The Neumann gap of a polyomino of 20 squares

· · · · · A ·
· · B · C D ·
E · F G H I J
K L M N O · P
Q · R S · · ·
· · · T · · ·

With ∂ψ/∂n = 0 on the boundary of these 20 unit squares, the continuum −∇² has λ₁ = 0. Bound λ₂. Where does the comparison with a graph lose?

Bounds are rounded outwards (lower ones down, upper ones up). Widths come from the printed bounds.

Let m be the mean of ψ on a square. Over adjacent pairs, Σ(m − m′)² ≤ ∫|∇ψ|², and the variance within the squares is at most ∫|∇ψ|²/π². Adding the variances between and within them gives 1/λ₂ ≤ 1/a + 1/π², where a is the gap of the squares' graph Laplacian.

Dropping DI, MN, NO and RS leaves a tree. Join every pair of squares by its path. By Cauchy–Schwarz, 20/a is at most the largest total length of the paths through one link.

link | smaller side | sizes | each side's summed distances to it | total length
FG | BEFKLMQR | 8, 12 | 17, 27 | 8×12 + 12×17 + 8×27 = 516
GH | ACDHIJOP | 8, 12 | 13, 31 | 8×12 + 12×13 + 8×31 = 500
FM | EKLMQR | 6, 14 | 10, 40 | 6×14 + 14×10 + 6×40 = 464
LM | EKLQ | 4, 16 | 5, 55 | 4×16 + 16×5 + 4×55 = 364
KL | EKQ | 3, 17 | 2, 71 | 3×17 + 17×2 + 3×71 = 298
CH | ACD | 3, 17 | 3, 50 | 3×17 + 17×3 + 3×50 = 252
HI | IJP | 3, 17 | 3, 50 | 3×17 + 17×3 + 3×50 = 252
GN | NST | 3, 17 | 3, 46 | 3×17 + 17×3 + 3×46 = 240
CD | AD | 2, 18 | 1, 67 | 2×18 + 18×1 + 2×67 = 188
IJ | JP | 2, 18 | 1, 67 | 2×18 + 18×1 + 2×67 = 188
NS | ST | 2, 18 | 1, 63 | 2×18 + 18×1 + 2×63 = 180
EK | E | 1, 19 | 0, 89 | 19 + 89 = 108
KQ | Q | 1, 19 | 0, 89 | 19 + 89 = 108
AD | A | 1, 19 | 0, 85 | 19 + 85 = 104
JP | P | 1, 19 | 0, 85 | 19 + 85 = 104
ST | T | 1, 19 | 0, 81 | 19 + 81 = 100
MR | R | 1, 19 | 0, 63 | 19 + 63 = 82
BF | B | 1, 19 | 0, 55 | 19 + 55 = 74
HO | O | 1, 19 | 0, 55 | 19 + 55 = 74

So a ≥ 5/129 and λ₂ ≥ 0.0386. The full Laplacian has the diagonal (1, 1, 2, 3, 1, 3, 3, 4, 3, 2, 3, 2, 4, 4, 2, 1, 1, 2, 3, 1). With 0.103 taken off it, the pivots are 0.897, 0.897, 1.90, 1.26, 0.897, 1.78, 2.34, 2.72, 1.36, 1.16, 1.78, 1.34, 2.41, 2.63, 0.457, −0.392, 0.034, 0.777, 1.28, 0.119. Only P's is negative, so a > 0.103 and λ₂ ≥ 0.101. From above, try a bilinear ψ with these corner values:

  ·   ·   ·   ·   · −16 −16   ·
  ·   ·   3   3 −12 −14 −15   ·
 21  22   3   2  −7 −12 −15 −18
 21  19   8   2  −3  −9 −17 −19
 21  19   9   4   0  −4 −19 −19
 21  22   6   5   4   ·   ·   ·
  ·   ·   ·   5   5   ·   ·   ·

Summed from A to T, ∫|∇ψ|² = (16 + 4 + 156 + 34 + 24 + 136 + 334 + 256 + 208 + 52 + 24 + 664 + 196 + 160 + 250 + 16 + 24 + 76 + 84 + 4)/6 = 453, ∫ψ² = (8380 + 274 + 4632 + 7072 + 15510 + 568 + 244 + 2290 + 6418 + 10738 + 14412 + 7138 + 1288 + 100 + 700 + 12328 + 15510 + 1330 + 420 + 814)/36 = 18361/6 and ∫ψ = −1/2. Without its mean, ψ gives λ₂ ≤ 0.149. On triangles of diameter h, Crouzeix–Raviart elements with Liu's correction, and conforming linear ones, give these lower and upper bounds:

h | edges | lower | upper | width/upper | time
1 | 137 | 0.113 | 0.150 | 25% | 7 ms
1/2 | 514 | 0.123 | 0.138 | 11% | 10 ms
1/4 | 1988 | 0.1269 | 0.1326 | 4.3% | 30 ms
1/8 | 7816 | 0.1285 | 0.1308 | 1.8% | 0.2 s (also bounding λ₃ to λ₆)

Test each step on an accurate normalized trial state, of energy 0.1297 (uncertified). Its Σ(m − m′)² is 0.104, which is 80% of that energy. Its means carry 99.0% of the norm, and their Rayleigh quotient on the graph is 0.105, against a ≈ 0.104. The largest jumps in m are 0.14 at LM, 0.12 at KL, 0.11 at GH and 0.10 at HI.